Do the charges −1, −1.1 and 3/2 bind at masses 1, 1 and ∞?

In the 3D continuum (ħ = 1), three particles with masses 1, 1 and ∞ and charges −1, −1.1 and 3/2 have
H = p₁²/2 + p₂²/2 + 1.1/r₁₂ − 3/(2r₁₃) − 1.65/r₂₃.
E is the bottom of the spectrum, with particle 3 fixed, with no exchange symmetry imposed.

Final and intermediate bounds are rounded outwards (lower ones down, upper ones up), with their coefficients rounded in the safe direction. Percentages come from the printed numbers.

1. The threshold. The atom 13 has reduced mass 1 and energy −9/8 and the atom 23 has reduced mass 1 and energy −1.36125, so binding means E < −1.36125. Far away, particle 1 feels −0.4/r, which guarantees some binding but not how much.

2. One exponential. Any state's mean energy bounds E from above. Put r₁₂ = x + y, r₁₃ = x + z, r₂₃ = y + z, with volume r₁₂r₁₃r₂₃ dx dy dz. For the weight exp(−αx − βy − γz), let Π = αβγ. In units of 1/Π³, the overlap (the integral of 1) is 2(α + β + γ)(αβ + αγ + βγ) − 4Π, and the integral of 1/r₁₂ is 2α²β² + (α + β + γ)Π. By parts, ψ = e^(−F) has ⟨p²⟩ = ⟨∇²F⟩/2. Between two exponentials with exponents a, b and a′, b′ at a particle, its p² gives (a + b)(a′ + b′) − (ab′ + a′b)(1 − cos θ), with θ the angle there, and the integral of 1 − cos θ₁ is 4α²(β + γ). Take ψ = exp(r₁₂/2 − 5r₁₃/2 − 3r₂₃).
ψ² has (α, β, γ) = (4, 5, 11), Π = 220 and overlap 2·20·119 − 4·220 = 3880. 1/r₁₂ gives 2·20² + 4400 = 5200, 1/r₁₃ gives 2·44² + 4400 = 8272 and 1/r₂₃ gives 2·55² + 4400 = 10450.
Then p₁² gives −(1/2)·5200 + (5/2)·8272 = 18080 and p₂² gives −(1/2)·5200 + 3·10450 = 28750. The kinetic energy is (1/2)·18080 + (1/2)·28750 = 23415 and the net attraction is −1.1·5200 + (3/2)·8272 + 1.65·10450 = 47861/2.
Multiplying the exponents by λ gives ⟨H⟩ ≤ 6.03480λ² − 6.16765λ. At λ ≈ 0.5110, E ≤ −6.16765²/(4·6.03480) ≤ −1.5758. That is 15.8% below −1.36125.

3. Two exponentials. Take ψ = φ + 2χ/3, with φ = exp(r₁₂ − 5r₁₃ − 4r₂₃) and χ = exp(−2r₁₃ − 5r₂₃).
φ² has (α, β, γ) = (8, 6, 18), Π = 864 and overlap 2·32·300 − 4·864 = 15744. 1/r₁₂ gives 2·48² + 27648 = 32256, 1/r₁₃ gives 2·144² + 27648 = 69120 and 1/r₂₃ gives 2·108² + 27648 = 50976.
Then p₁² gives −32256 + 5·69120 = 313344 and p₂² gives −32256 + 4·50976 = 171648. The kinetic energy is (1/2)·313344 + (1/2)·171648 = 242496 and the net attraction is −1.1·32256 + (3/2)·69120 + 1.65·50976 = 152308.8.
φχ has (α, β, γ) = (6, 8, 16), Π = 768 and overlap 2·30·272 − 4·768 = 13248. 1/r₁₂ gives 2·48² + 23040 = 27648, 1/r₁₃ gives 2·96² + 23040 = 41472 and 1/r₂₃ gives 2·128² + 23040 = 55808. The three 1 − cos θ give 3456, 5632 and 14336.
Then p₁² gives 8·13248 + 2·3456 = 112896 and p₂² gives 15·13248 + 5·5632 = 226880. The kinetic energy is (1/2)·112896 + (1/2)·226880 = 169888 and the net attraction is −1.1·27648 + (3/2)·41472 + 1.65·55808 = 123878.4.
χ² has (α, β, γ) = (4, 10, 14), Π = 560 and overlap 2·28·236 − 4·560 = 10976. 1/r₁₂ gives 2·40² + 15680 = 18880, 1/r₁₃ gives 2·56² + 15680 = 21952 and 1/r₂₃ gives 2·140² + 15680 = 54880.
Then p₁² gives 2·21952 = 43904 and p₂² gives 5·54880 = 274400. The kinetic energy is (1/2)·43904 + (1/2)·274400 = 159152 and the net attraction is −1.1·18880 + (3/2)·21952 + 1.65·54880 = 102712.
Relative to φ², the other two have the weights (4/3)·(9/8)³ = 243/128 and (4/9)·(54/35)³ ≈ 1.6322799. The sums are about 58810.40 for the norm, 824798.4 for the kinetic energy and 555138.9 for the attraction.
Multiplying the exponents by λ gives ⟨H⟩ ≤ 14.0248λ² − 9.43946λ. At λ ≈ 0.3365, E ≤ −9.43946²/(4·14.0248) ≤ −1.5883.

4. Bazley's lower bound. Without 1.1/r₁₂ the ground state is exp(−3r₁₃/2 − 1.65r₂₃), at −9/8 − 1.36125 = −2.48625, and the next level is 27/32 higher. The bare ground state has ⟨r₁₂⟩ = 3/3 + 3/3.3 − (3·(3/2)² + 7·(3/2)·1.65 + 3·1.65²)/(2·3.15³) ≤ 1.394, so by Cauchy–Schwarz 1.1/r₁₂ is at least 1.1/1.394 times its projector. That lifts this one state and leaves the next level where it is.
E ≥ −2.48625 + min(1.1/1.394, 27/32) ≥ −1.6972.

Result: −1.6972 ≤ E ≤ −1.5883. The system is bound by at least 1.5883 − 1.36125 ≥ 0.2270, or about 16.7% of the atom's binding energy. A large basis gives −1.5954 (uncertified), so the proof finds about 97% of the binding.
Step 3's state has ⟨1/r₁₂⟩ ≤ 0.662, ⟨1/r₁₃⟩ ≈ 1.05 and ⟨1/r₂₃⟩ ≈ 1.41. So it stays below −1.36125 while the coefficient of 1/r₁₂ is under 1.1 + 0.2270/0.662 ≥ 1.44.

Second case. Three particles with masses 1, 1 and ∞ and charges −1, −1.2 and 3/2 have
H = p₁²/2 + p₂²/2 + 1.2/r₁₂ − 3/(2r₁₃) − 1.8/r₂₃.

1. The threshold. The atom 13 has reduced mass 1 and energy −9/8 and the atom 23 has reduced mass 1 and energy −1.62, so binding means E < −1.62. Far away, particle 1 feels −0.3/r, which guarantees some binding but not how much.

2. One exponential. Take ψ = exp(r₁₂/2 − 2r₁₃ − 3r₂₃).
ψ² has (α, β, γ) = (3, 5, 10), Π = 150 and overlap 2·18·95 − 4·150 = 2820. 1/r₁₂ gives 2·15² + 2700 = 3150, 1/r₁₃ gives 2·30² + 2700 = 4500 and 1/r₂₃ gives 2·50² + 2700 = 7700.
Then p₁² gives −(1/2)·3150 + 2·4500 = 7425 and p₂² gives −(1/2)·3150 + 3·7700 = 21525. The kinetic energy is (1/2)·7425 + (1/2)·21525 = 14475 and the net attraction is −1.2·3150 + (3/2)·4500 + 1.8·7700 = 16830.
Multiplying the exponents by λ gives ⟨H⟩ ≤ 5.13298λ² − 5.96808λ. At λ ≈ 0.5813, E ≤ −5.96808²/(4·5.13298) ≤ −1.7347. That is 7.1% below −1.62.

3. Two exponentials. Take ψ = φ + 2χ/3, with φ = exp(2r₁₂ − 7r₁₃ − 6r₂₃) and χ = exp(−2r₁₃ − 7r₂₃).
φ² has (α, β, γ) = (10, 8, 26), Π = 2080 and overlap 2·44·548 − 4·2080 = 39904. 1/r₁₂ gives 2·80² + 91520 = 104320, 1/r₁₃ gives 2·260² + 91520 = 226720 and 1/r₂₃ gives 2·208² + 91520 = 178048.
Then p₁² gives −2·104320 + 7·226720 = 1378400 and p₂² gives −2·104320 + 6·178048 = 859648. The kinetic energy is (1/2)·1378400 + (1/2)·859648 = 1119024 and the net attraction is −1.2·104320 + (3/2)·226720 + 1.8·178048 = 535382.4.
φχ has (α, β, γ) = (7, 11, 22), Π = 1694 and overlap 2·40·473 − 4·1694 = 31064. 1/r₁₂ gives 2·77² + 67760 = 79618, 1/r₁₃ gives 2·154² + 67760 = 115192 and 1/r₂₃ gives 2·242² + 67760 = 184888. The three 1 − cos θ give 6468, 14036 and 34848.
Then p₁² gives 10·31064 + 4·6468 = 336512 and p₂² gives 28·31064 + 14·14036 = 1066296. The kinetic energy is (1/2)·336512 + (1/2)·1066296 = 701404 and the net attraction is −1.2·79618 + (3/2)·115192 + 1.8·184888 = 410044.8.
χ² has (α, β, γ) = (4, 14, 18), Π = 1008 and overlap 2·36·380 − 4·1008 = 23328. 1/r₁₂ gives 2·56² + 36288 = 42560, 1/r₁₃ gives 2·72² + 36288 = 46656 and 1/r₂₃ gives 2·252² + 36288 = 163296.
Then p₁² gives 2·46656 = 93312 and p₂² gives 7·163296 = 1143072. The kinetic energy is (1/2)·93312 + (1/2)·1143072 = 618192 and the net attraction is −1.2·42560 + (3/2)·46656 + 1.8·163296 = 312844.8.
Relative to φ², the other two have the weights (4/3)·(1040/847)³ ≈ 2.468246 and (4/9)·(130/63)³ ≈ 3.905044. The sums are about 207674.5 for the norm, 5264329 for the kinetic energy and 2769147 for the attraction.
Multiplying the exponents by λ gives ⟨H⟩ ≤ 25.3490λ² − 13.3340λ. At λ ≈ 0.2630, E ≤ −13.3340²/(4·25.3490) ≤ −1.7534.

4. Bazley's lower bound. Without 1.2/r₁₂ the ground state is exp(−3r₁₃/2 − 1.8r₂₃), at −9/8 − 1.62 = −2.745, and the next level is 27/32 higher. The bare ground state has ⟨r₁₂⟩ = 3/3 + 3/3.6 − (3·(3/2)² + 7·(3/2)·1.8 + 3·1.8²)/(2·3.3³) ≤ 1.342, so by Cauchy–Schwarz 1.2/r₁₂ is at least 1.2/1.342 times its projector.
E ≥ −2.745 + min(1.2/1.342, 27/32) ≥ −1.9013.

Result: −1.9013 ≤ E ≤ −1.7534. The system is bound by at least 1.7534 − 1.62 = 0.1334, or about 8.2% of the atom's binding energy. A large basis gives −1.7596 (uncertified), so the proof finds about 96% of the binding.
Step 3's state has ⟨1/r₁₂⟩ ≤ 0.592, ⟨1/r₁₃⟩ ≈ 0.878 and ⟨1/r₂₃⟩ ≈ 1.61. So it stays below −1.62 while the coefficient of 1/r₁₂ is under 1.2 + 0.1334/0.592 ≥ 1.42.